Weighted cluster bounds for the Hubbard model on the rectangular lattice at n = 1

Spin-½ electrons move on an infinite two-dimensional lattice. The bond vectors, in the lattice basis, are of two types:
  α (chains): (1,0), with t = 1
  β (between chains): (0,1), with t = 0.8
Each site has four bonds.

  H = −Σ_bonds t T_ij + Σ_sites (U/2) q_i²,

with T_ij = Σ_σ (c†_iσ c_jσ + h.c.) and q_i = n_i − 1. Here U = 2. There is n = 1 electron per site, and e is the ground-state energy per site. How well do clusters of 2 to 8 sites, and stars, bound e from below?

Bounds are rounded outwards (lower ones down, upper ones up), and levels are rounded down unless marked “about”. Unless stated otherwise, gaps and percentages come from the printed numbers.

Single bonds. Sharing each site's terms equally among its bonds writes H as a sum of two-site operators h.
  α, 1 per cell: h = −T_12 + 0.25(q_1² + q_2²). Its covalent and even ionic singlets form [[0, −2], [−2, 0.5]]. With N = 0 to 4 electrons the lowest levels are 0.5, −0.75, 0.25 − 0.25√65 ≥ −1.7656, −0.75 and 0.5.
  β, 1 per cell: h = −0.8 T_12 + 0.25(q_1² + q_2²). Its covalent and even ionic singlets form [[0, −1.6], [−1.6, 0.5]]. The levels are 0.5, −0.55, 0.25 − 0.05√1049 ≥ −1.3695, −0.55 and 0.5.
The minima add, so e ≥ −1.7656 − 1.3695 = −3.1351.

Stars. Give each site its own terms and half of each of its bonds. Its neighbours then enter through a single orbital 2, with hopping ½√(Σt²).
  Σt² = 2 × 1² + 2 × 0.8², so h = −√0.82 T_12 + q_1², with lowest levels 1, 0.5 − 0.1√107 ≥ −0.5345, 0.5 − 0.1√353 ≥ −1.3789, 0.5 − 0.1√107 ≥ −0.5345 and 1 for N = 0 to 4.
So e ≥ −1.3789.

Upper bounds come from trial states. Uncorrelated sites, filled at random so as to minimize just the on-site terms, have energy 0. A Hartree–Fock state in a doubled cell (local spins up to 0.19, hardly any net spin) gives e ≤ −1.0023. Separate strips holding 7/8 of the bonds, in matrix-product states of bond dimension 50, give e ≤ −0.8630. A gap is the distance from a lower bound to −1.0023, relative to the energy 1.0023 gained over the uncorrelated sites.

Anderson's clusters. Averaging a ground state over the lattice's symmetries keeps its energy and gives equivalent terms equal means. So if a cluster operator h has the same total coefficient, for each type of term, as one cell of H, then e = ⟨h⟩, which is at least the lowest level λ of h over all sectors of particle number and Sᶻ. Particle–hole symmetry makes a chemical potential unnecessary. A cluster's means refer to the lowest state of h, or to a mixture if there are several. The table gives the lower bound on e when each total is shared equally, and when the shares are optimized. Sites are named by position, so 10 is the site at (1,0).
row | sites | shape | bonds | largest sector | equal weights | optimized | gap | seconds
(a) | 00 01 10 | path | 1α 1β | 9 | −2.1780 | −2.1081 | 110% | <0.1
(b) | 00 01 10 11 | 4-ring | 2α 2β | 36 | −1.5847 | −1.5847 | 58% | <0.1
(c) | 01 10 11 21 | star | 2α 1β | 36 | −1.8326 | −1.6932 | 69% | <0.1
(d) | 00 01 10 11 20 | 4-ring, one dangling site | 3α 2β | 100 | −1.6063 | −1.4496 | 45% | 0.2
(e) | 01 10 11 12 21 | star | 2α 2β | 100 | −1.5528 | −1.3789 | 38% | 0.1
(f) | 00 01 10 11 20 21 | two 4-rings | 4α 3β | 400 | −1.5043 | −1.4265 | 42% | 0.2
(g) | 01 02 10 11 12 21 | 4-ring, two dangling sites | 3α 3β | 400 | −1.5465 | −1.3789 | 38% | 1
(h) | 00 01 10 11 20 21 30 | two 4-rings, one dangling site | 5α 3β | 1225 | −1.4838 | −1.3745 | 37% | 2
(i) | 00 01 02 10 11 12 21 | two 4-rings, one dangling site | 4α 4β | 1225 | −1.5418 | −1.3767 | 37% | 2
(j) | 00 01 10 11 20 21 30 31 | three 4-rings | 6α 4β | 4900 | −1.4355 | −1.3553 | 35% | 4
(k) | 01 10 11 12 20 21 22 31 | two 4-rings, two dangling sites | 5α 4β | 4900 | −1.5559 | −1.3641 | 36% | 4
With equal weights (d), (i) and (k) each lose to some smaller cluster. Optimized, (e) with 5 sites beats every equal-weight row. At equal size, optimized (e) beats (d) and (g) beats (f) despite having fewer bonds.

Number the sites as listed, from 1. Row (a) has bonds α 13, β 12. Its optimized weights round to
  h = −T_13 − 0.8 T_12 + 0.93 q_1² − 0.05 q_2² + 0.12 q_3².
With 0, 1, 2, … electrons the lowest levels are about 1.00, −0.85, −2.109, −2.108, −2.109, −0.85, 1.00. The proved minimum gives e ≥ −2.1092. A separate certificate, not shown, has less rounded coefficients, and its own minimum over all particle numbers gives −2.1081.

Row (d) has bonds α 13 24 35, β 12 34. Its optimized weights round to
  h = −0.5 T_13 − 0.36 T_24 − 0.14 T_35 − 0.36 T_12 − 0.44 T_34 + 0.08 q_1² + 0.31 q_2² + 0.59 q_3² + 0.08 q_4² − 0.06 q_5².
The levels are about 1.00, −0.17, −1.15, −1.38, −1.443, −1.450, −1.443, −1.38, −1.15, −0.17, 1.00. The proved minimum gives e ≥ −1.4496.

Row (e) has bonds α 13 35, β 23 34. Its optimized weights round to
  h = −(T_13 + T_35)/2 − 0.8(T_23 + T_34)/2 + q_3².
The levels are about 1.00, −0.53, −1.379, −1.379, −1.379, −1.379, −1.379, −1.379, −1.379, −0.53, 1.00. The proved minimum gives e ≥ −1.3789.

Row (j) has bonds α 13 24 35 46 57 68, β 12 34 56 78. In its certificate, h is the sum over rows of the coefficient times the average of the operators.
operators | equal share | mean at equal shares (uncertified) | optimized coefficient, rounded
T_ij on α bonds, total −1:
  T_13, T_24, T_57, T_68 | 2/3 | 0.86 | −0.49
  T_35, T_46 | 1/3 | 1.37 | −0.51
T_ij on β bonds, total −0.8:
  T_12, T_78 | 1/2 | 1.41 | −0.14
  T_34, T_56 | 1/2 | 0.56 | −0.66
q_i², total 1:
  q_1², q_2², q_7², q_8² | 1/2 | 0.39 | 0.12
  q_3², q_4², q_5², q_6² | 1/2 | 0.39 | 0.88
The levels are about 1.00, 0.17, −0.57, −0.85, −1.10, −1.19, −1.25, −1.310, −1.355, −1.310, −1.25, −1.19, −1.10, −0.85, −0.57, 0.17, 1.00. The proved minimum gives e ≥ −1.3553. Equal weights let ⟨T_12⟩ exceed ⟨T_34⟩ by 0.85, and the optimum brings both to about 1.01.

Reweighting (j) gains 0.0802, or 19% of its gap at equal weights. By the unrounded bounds of separate runs, reweighting only T_ij gives 78% of that gain and only q_i² gives under 1%.

The gap 0.3530 of (j) splits among the terms of H by the difference of their uncertified means:
term | coefficient per site | mean in the bound | in the best trial state | part of the gap
T_ij on α bonds | −1 | 0.9388 | 0.9599 | −0.021
T_ij on β bonds | −0.8 | 1.0054 | 0.5837 | 0.337
q_i² | 1 | 0.3879 | 0.4245 | 0.037

Result: −1.3553 ≤ e ≤ −1.0023, a gap of 35%. The lower bound comes from row (j), as worked above.